Two-electron density-matrix bounds for triplet BeSe at 3 Å, (8e, 8o)

The bond is stretched from 2.07 to 3 Å. H is the Coulomb Hamiltonian of 8 electrons in the 8 natural orbitals of a ³B₂ CASSCF/cc-pVDZ solution, with 15 inner orbitals (8 a₁, 1 a₂, 3 b₁, 3 b₂) kept full. This finite model is defined by its integrals in double precision, and its lower bounds say nothing about the continuum.

Orbitals (C2v labels; main atomic weights; outer means beyond the valence shells):
1 (b₁): Se 4pπ
2 (a₁): Se 4sσ
3 (a₁): σ; Be 2s 60%, Se 4p 39%
4 (a₁): σ*; Se 4p 50%, Be 2s 37%
5 (b₂): Se 4pπ
6 (a₁): σ on Be; Be 2p 84%, Se 4p 11%
7 (b₁), 8 (b₂): outer Se dπ

The determinant Φ with occupations |22211000⟩ and unpaired spins up lies at −2414.3573 hartree. E is H's lowest triplet eigenvalue, in millihartree (mEh) from there, and −E will be called the correlation energy. How closely does each positivity condition bound E, and what does it forbid?

Energy bounds are rounded outwards (lower ones down, upper ones up). The gaps and percentages that follow come from the printed numbers, and are rounded down where marked ≥.

⟨H⟩ is linear in the one- and two-electron density matrices (the moments), so its minimum under conditions that every state obeys is a lower bound, here certified in interval arithmetic. The minimizing moments are called the optimum. With annihilators a, occupations n = a†a and their total N, ⟨B†B⟩ ≥ 0 for any linear combination B of monomials aa (D), a†a† (Q) or a†a (G). For aaa (T1) or a†aa (T2), the three-electron terms cancel in ⟨B†B + BB†⟩ ≥ 0. With S_z = S = 1, the sum rules are ⟨X(N↑ − 5)⟩ = ⟨X(N↓ − 3)⟩ = ⟨XS₊⟩ = 0 for X = 1 or a†a. They fix 10 ↑↑, 15 ↑↓ and 3 ↓↓ electron pairs, and 3, 15 and 10 hole pairs. The 876 distinct moments fill blocks of these sizes.
operators | A₁ | A₂ | B₁ | B₂
D, Q, ΔS_z = 0 | 24 | 8 | 16 | 16
D, Q, ΔS_z = ±1 | 8 | 4 | 8 | 8
G, ΔS_z = 0 | 48 | 16 | 32 | 32
G, ΔS_z = ±1 | 24 | 8 | 16 | 16
T1, ΔS_z = ±1/2 | 64 | 48 | 56 | 56
T1, ΔS_z = ±3/2 | 12 | 16 | 14 | 14
T2, ΔS_z = ±1/2 | 224 | 144 | 184 | 184
T2, ΔS_z = ±3/2 | 64 | 48 | 56 | 56

H couples Φ by V = 90 mEh to a function with occupations |22111100⟩ that lies Δ = 354 above it, so those two alone reach about Δ/2 − √(V² + Δ²/4) = −22. Full CI (592 ³B₂ functions) gives a state Ψ with the leading weights |22211000⟩ 0.900, |22111100⟩ 0.063, |22011200⟩ 0.019, |21112001⟩ 0.0019, |11221010⟩ 0.0018, |02211020⟩ 0.0018 and occupations 1.990, 1.988, 1.891, 1.002, 0.999, 0.108, 0.011, 0.010. Another triplet lies only about 2.4 mEh higher, so an optimum may resemble a mixture of states more than Ψ. Ψ proves E ≤ −57.654 and is numerically exact, so a lower bound's gap to that is its own slack. Among cheaper upper bounds, CISD (91 functions) gives −55.3, CISDT (288 functions) gives −57.06 and CISDTQ (502 functions) gives −57.643, with excitations counted by orbital occupations.

In the ladder, Pauli caps each spin orbital at one electron. An eigenvalue is the least value of a condition's mean square over B with coefficients of norm 1, and the last column has those below −10⁻⁵ of the next two conditions, at each optimum.
conditions | E ≥ | gap | gap over −E | seconds | eigenvalues
D | −2866 | 2808.346 | 4871% | 0.6 | Q −2.9, G −12
D+Pauli | −1668 | 1610.346 | 2793% | 0.5 | Q −1.0, G −4.7
DQ | −263 | 205.346 | 356% | 0.6 | G −0.72, T1 −0.36
DG | −77.44 | 19.786 | 34% | 0.9 | Q −0.034, T1 −0.036
DQG | −72.28 | 14.626 | 25% | 0.9 | T1 −0.012, T2 −0.017
DQG+T1 | −64.41 | 6.756 | 12% | 1.3 | T2 −0.0039
DQG+T2 | −57.906 | 0.252 | 0.44% | 11 | T1 −0.00055
DQG+T1+T2 | −57.890 | 0.236 | 0.41% | 11 | –

D alone lets orbital 2 [Se 4sσ] hold 3.65 electrons, and Pauli closes 43% of the D gap.

The D+Pauli optimum violates Q, for example on orbitals 2 [Se 4sσ] and 5 [Se 4pπ]. For B = a†₂↑a†₅↑, B†B = (1−n₂↑)(1−n₅↑) = 1 − n₂↑ − n₅↑ + n₂↑n₅↑ has the rounded mean 0.000 in Ψ, but −0.905 in that optimum. In all, Q closes 87% of the D+Pauli gap. Imposing this inequality alone gives E ≥ −1666, or 0.1% of the gain from Q. All of Q on these 2 orbitals gives E ≥ −1609, or 4.2% of that gain.

The DQ optimum violates G, for example on orbitals 3 [σ], 4 [σ*] and 5 [Se 4pπ]. Take B₁ = a†₄↑a₅↓ and B₂ = a†₃↑a₅↓.
rounded mean of | Ψ | DQ
B₁†B₁ = (1−n₄↑)n₅↓ = n₅↓ − n₄↑n₅↓ | 0.002 | 0.061
B₂†B₂ = (1−n₃↑)n₅↓ = n₅↓ − n₃↑n₅↓ | 0.002 | −0.007
B₁†B₂ = −n₅↓a†₃↑a₄↑ | −0.002 | −0.150
The last column's −0.007 for B₂ is already impossible, and the cross term makes it worse. For B = B₁ + B₂, ⟨B†B⟩ = 0.061 − 0.007 − 2×0.150 = −0.246, against 0.000 in Ψ. In all, G closes 93% of the DQ gap. Imposing this 2×2 block alone gains next to nothing. All of G on these 3 orbitals gives E ≥ −261, or 1.0% of the gain from G.

The DG optimum violates Q, for example on orbital 4 [σ*]. For B = a†₄↑a†₄↓, B†B = (1−n₄↑)(1−n₄↓) = 1 − n₄↑ − n₄↓ + n₄↑n₄↓ has the mean 0.002 in Ψ, but −0.006 in that optimum. In all, Q closes 26% of the DG gap. Imposing this inequality alone gives E ≥ −77.31, or 2.5% of the gain from Q.

The DQG optimum violates T1, for example on orbitals 1 [Se 4pπ], 3 [σ], 4 [σ*] and 5 [Se 4pπ]. Take B₁ = a₅↓a₄↑a₁↓ and B₂ = a₅↓a₃↑a₁↓ (braces are anticommutators).
rounded mean of | Ψ | DQG
{B₁†, B₁} = n₁↓n₄↑n₅↓ + (1−n₁↓)(1−n₄↑)(1−n₅↓) = 1 − n₁↓ − n₄↑ − n₅↓ + n₁↓n₄↑ + n₁↓n₅↓ + n₄↑n₅↓ | 0.004 | 0.002
{B₂†, B₂} = n₁↓n₃↑n₅↓ + (1−n₁↓)(1−n₃↑)(1−n₅↓) | 0.005 | 0.001
{B₁†, B₂} = [n₁↓n₅↓ − (1−n₁↓)(1−n₅↓)]a†₄↑a₃↑ = −(1 − n₁↓ − n₅↓)a†₄↑a₃↑ | 0.001 | 0.006
In the last column the cross term's size exceeds the Cauchy–Schwarz limit √(0.002×0.001) = 0.001. For B = B₁ − B₂, ⟨B†B + BB†⟩ = 0.002 + 0.001 − 2×0.006 = −0.009, against 0.007 in Ψ. In all, T1 closes 54% of the DQG gap. Imposing this 2×2 block alone gives E ≥ −72.23, or 0.6% of the gain from T1. All of T1 on these 4 orbitals gives E ≥ −72.17, or 1.4% of that gain.

The DQG optimum violates T2, for example on orbitals 1, 5 [Se 4pπ] and 6 [σ on Be]. For B = a†₆↑a₅↓a₁↓, {B†, B} = n₁↓n₅↓(1−n₆↑) + (1−n₁↓)(1−n₅↓)n₆↑ = n₆↑ + n₁↓n₅↓ − n₁↓n₆↑ − n₅↓n₆↑ has the mean 0.005 in Ψ, but −0.003 in that optimum. In all, T2 closes 98% of the DQG gap. Imposing this inequality alone gives E ≥ −72.24, or 0.3% of the gain from T2. All of T2 on these 3 orbitals gives E ≥ −72.23, or 0.3% of that gain.

The DQG+T1 optimum violates T2, for example on orbitals 1 [Se 4pπ] and 7, 8 [outer Se dπ]. Take B₁ = a†₇↓a₈↓a₁↑ and B₂ = a†₈↑a₇↑a₁↑.
rounded mean of | Ψ | DQG+T1
{B₁†, B₁} = n₁↑(1−n₇↓)n₈↓ + (1−n₁↑)n₇↓(1−n₈↓) = n₇↓ − n₁↑n₇↓ + n₁↑n₈↓ − n₇↓n₈↓ | 0.0034 | 0.0050
{B₂†, B₂} = n₁↑n₇↑(1−n₈↑) + (1−n₁↑)(1−n₇↑)n₈↑ | 0.0014 | 0.0000
{B₁†, B₂} = [n₁↑ + (1−n₁↑)]a†₈↑a†₈↓a₇↓a₇↑ = a†₈↑a†₈↓a₇↓a₇↑ | 0.0010 | 0.0021
In the last column B₂ has a mean square of about zero, which by Cauchy–Schwarz leaves no room for such a cross term. For B = B₁ − 2B₂, ⟨B†B + BB†⟩ = 0.0050 + 4×0.0000 − 4×0.0021 = −0.0034, against 0.0050 in Ψ. In all, T2 closes 97% of the DQG+T1 gap. Imposing this 2×2 block alone gives E ≥ −64.37, or 0.6% of the gain from T2. All of T2 on these 3 orbitals gives E ≥ −64.32, or 1.4% of that gain.

The optima's moments, here and above, are uncertified. In this selection, n with no arrow counts both spins, and S is an orbital's spin.
rounded mean of | Ψ | DQG+T1+T2 | DQG+T1 | DQG | DQ
n₁ | 1.990 | 1.955 | 1.628 | 1.599 | 1.447
n₂ | 1.988 | 1.987 | 1.984 | 1.980 | 1.899
n₃ | 1.891 | 1.891 | 1.878 | 1.882 | 1.288
n₄ | 1.002 | 1.003 | 1.013 | 1.010 | 1.063
n₅ | 0.999 | 1.034 | 1.350 | 1.372 | 1.411
n₆ | 0.108 | 0.109 | 0.122 | 0.122 | 0.690
n₇ | 0.011 | 0.012 | 0.013 | 0.018 | 0.102
n₈ | 0.010 | 0.010 | 0.013 | 0.017 | 0.100
a†₆↑a†₆↓a₃↓a₃↑ | −0.132 | −0.132 | −0.132 | −0.136 | −0.073
a†₇↑a†₇↓a₁↓a₁↑ | −0.044 | −0.043 | −0.035 | −0.038 | −0.104
a†₈↑a†₈↓a₂↓a₂↑ | −0.021 | −0.021 | −0.026 | −0.034 | −0.065
S₄·S₅ | 0.237 | 0.228 | 0.148 | 0.149 | −0.030
S₄·S₆ | −0.031 | −0.031 | −0.031 | −0.029 | 0.033

So −57.890 ≤ E ≤ −57.654. CISD provably holds at least 55.3/72.28 ≥ 76.5% of the correlation energy by DQG, and 55.3/57.890 ≥ 95.5% by DQG+T1+T2.